An angle-dependent inverse-square term in three dimensions

(a) In polar coordinates in three dimensions, let K = −∇² + 4r² + V(θ)/r² with V = 2 − 2 cos θ − (1/2) cos³θ (ħ²/2m = 1). Decide whether K is bounded below on states with L_z = 1, and if so enclose its lowest energy E₀ there.
(b) As in (a), with V = 2 − 2 cos θ − 4 cos³θ.
(c) As in (a), with V = 2 − 2 cos θ − 9 cos³θ.

Bounds are rounded outwards (lower ones down, upper ones up). Gaps and percentages come from the rounded numbers as printed.

(a) Let Λ be the lowest level with L_z = 1 of the angular operator H = L² + V. The radial problem has Λ/r², so by Hardy's inequality K is bounded below in this sector if Λ > −1/4, and not if Λ < −1/4. Writing ψ = f(θ) sin θ e^(iϕ) turns H into −Δ + V on f, where Δf = f″ + 3f′ cot θ, with weight sin³θ, and V gains the constant 2. With c = cos θ ∈ [−1, 1] and the constant 2 included, V = −c³/2 − 2c + 4.

For real W(θ), integrating ‖f′ + Wf‖² by parts gives H = A†A + U, with A = d/dθ + W and U = V + div W − W², where div W = W′ + 3W cot θ. As A†A ≥ 0, Λ ≥ inf U, and a number lies under U if the difference can be written with no negative term. With W = (bc² + a) sin θ, U = b²c⁶ + (2ab − b²)c⁴ + (6b − 1/2)c³ + (a² − 2ab)c² + (4a − 2b − 2)c + 4 − a², and inf U is largest near a = 0.511 and b = 0.0481. For W = (c²/20 + 51/100) sin θ,
  div W = 3c³/10 + 97c/50 and W² = −c⁶/400 − 97c⁴/2000 − 2091c²/10000 + 2601/10000
  U = c⁶/400 + 97c⁴/2000 − c³/5 + 2091c²/10000 − 3c/50 + 37399/10000
  U − 373/100 = (c − 1/5)²[(1/400)c²(c + 1/5)² + (1 − c)(6591/50000 − 487c/10000) + 39/12500] + (187c/156250 + 1407/312500) ≥ 0
so Λ ≥ 373/100 = 3.73.

Take f = 1 + 9c/16 + c²/8, so that f′ = (−c/4 − 9/16) sin θ. Averaging over the normalized measure, ⟨cⁿ⁺²⟩/⟨cⁿ⟩ = (n + 1)/(n + 5) and odd moments vanish, so ⟨c²⟩ = 1/5, ⟨c⁴⟩ = 3/35 and ⟨c⁶⟩ = 1/21. Then
  norm = ⟨c⁴/64 + 9c³/64 + 145c²/256 + 9c/8 + 1⟩ = 3/2240 + 29/256 + 1 = 9987/8960
  kinetic = ⟨−c⁴/16 − 9c³/32 − 65c²/256 + 9c/32 + 81/256⟩ = −3/560 − 13/256 + 81/256 = 583/2240
  potential = ⟨−c⁷/128 − 9c⁶/128 − 161c⁵/512 − 25c⁴/32 − 137c³/128 + c²/64 + 5c/2 + 4⟩ = −3/896 − 15/224 + 1/320 + 4 = 2517/640
and Λ ≤ (583/2240 + 2517/640)/(9987/8960) = 37570/9987 < 3.7619.

So K is bounded below in this sector. Its Friedrichs extension has E₀ = 4(1 + √(Λ + 1/4)), which increases with Λ: E₀ ≥ 4(1 + √(199/50)) = 4 + 2√398/5 > 11.9799 and E₀ ≤ 4(1 + √(160267/39948)) < 12.0119.

So 11.9799 ≤ E₀ ≤ 12.0119, a gap of 0.27% of E₀ itself. Numerically (uncertified) E₀ ≈ 12.01142. On the same scale the lower bound misses it by 0.26%, and the upper by 0.0040%.

(b) With c = cos θ ∈ [−1, 1] and the constant 2 included, V = −4c³ − 2c + 4.

With W = ac sin θ, U = a²c⁴ − 4c³ + (5a − a²)c² − 2c + 4 − a, and inf U is largest near a = 1.14. For W = (4c/3) sin θ,
  div W = 20c²/3 − 4/3 and W² = 16c²/9 − 16c⁴/9
  U = 16c⁴/9 − 4c³ + 44c²/9 − 2c + 8/3
  U − 193/80 = 16c⁴/9 − 4c³ + 44c²/9 − 2c + 61/240 = (16/9)(c² − 9c/8 + 1/4)² + (7/4)(c − 2/7)² + 1/5040 ≥ 0
so Λ ≥ 193/80 > 2.41.

Take f = 1 + c, so that f′ = −sin θ. Averaging over the normalized measure, ⟨cⁿ⁺²⟩/⟨cⁿ⟩ = (n + 1)/(n + 5) and odd moments vanish, so ⟨c²⟩ = 1/5 and ⟨c⁴⟩ = 3/35. Then
  norm = ⟨c² + 2c + 1⟩ = 1/5 + 1 = 6/5
  kinetic = ⟨−c² + 1⟩ = −1/5 + 1 = 4/5
  potential = ⟨−4c⁵ − 8c⁴ − 6c³ + 6c + 4⟩ = −24/35 + 4 = 116/35
and Λ ≤ (4/5 + 116/35)/(6/5) = 24/7 < 3.43.

So K is bounded below in this sector. Its Friedrichs extension has E₀ = 4(1 + √(Λ + 1/4)), which increases with Λ: E₀ ≥ 4(1 + √(213/80)) = 4 + √1065/5 > 10.52 and E₀ ≤ 4(1 + √(103/28)) = 4 + 2√721/7 < 11.68.

So 10.52 ≤ E₀ ≤ 11.68, a gap of 10% of E₀ itself. Numerically (uncertified) E₀ ≈ 11.560. On the same scale the lower bound misses it by 9.0%, and the upper by 1.0%.

(c) With c = cos θ ∈ [−1, 1] and the constant 2 included, V = −9c³ − 2c + 4.

With W = (kc² + bc + a) sin θ, U = k²c⁶ + 2bkc⁵ + (2ak + b² − k²)c⁴ + (2ab − 2bk + 6k − 9)c³ + (a² − 2ak − b² + 5b)c² + (−2ab + 4a − 2k − 2)c − a² − b + 4, and inf U is largest near a = 1.19, b = 0.407 and k = 0.806. For W = (3c²/4 + c/2 + 23/20) sin θ,
  div W = 9c³/2 + 5c²/2 + 31c/10 − 1/2 and W² = −9c⁶/16 − 3c⁵/4 − 113c⁴/80 − 2c³/5 + 261c²/400 + 23c/20 + 529/400
  U = 9c⁶/16 + 3c⁵/4 + 113c⁴/80 − 41c³/10 + 739c²/400 − c/20 + 871/400
  U − 13/6 = (3/52)(c − 13/30)² + (9/16)c²(c² + 2c/3 − 1)² + (183/80)c²(c − 134/183)² + 383c²/475800 ≥ 0
so Λ ≥ 13/6 > 2.16.

Take f = 1 + 2c + 2c², so that f′ = (−4c − 2) sin θ. Averaging over the normalized measure, ⟨cⁿ⁺²⟩/⟨cⁿ⟩ = (n + 1)/(n + 5) and odd moments vanish, so ⟨c²⟩ = 1/5, ⟨c⁴⟩ = 3/35 and ⟨c⁶⟩ = 1/21. Then
  norm = ⟨4c⁴ + 8c³ + 8c² + 4c + 1⟩ = 12/35 + 8/5 + 1 = 103/35
  kinetic = ⟨−16c⁴ − 16c³ + 12c² + 16c + 4⟩ = −48/35 + 12/5 + 4 = 176/35
  potential = ⟨−36c⁷ − 72c⁶ − 80c⁵ − 36c⁴ + 7c³ + 24c² + 14c + 4⟩ = −24/7 − 108/35 + 24/5 + 4 = 16/7
and Λ ≤ (176/35 + 16/7)/(103/35) = 256/103 < 2.49.

So K is bounded below in this sector. Its Friedrichs extension has E₀ = 4(1 + √(Λ + 1/4)), which increases with Λ: E₀ ≥ 4(1 + √(29/12)) = 4 + 2√87/3 > 10.21 and E₀ ≤ 4(1 + √(1127/412)) = 4 + 14√2369/103 < 10.62.

So 10.21 ≤ E₀ ≤ 10.62, a gap of 4.0% of E₀ itself. Numerically (uncertified) E₀ ≈ 10.343. On the same scale the lower bound misses it by 1.3%, and the upper by 2.7%.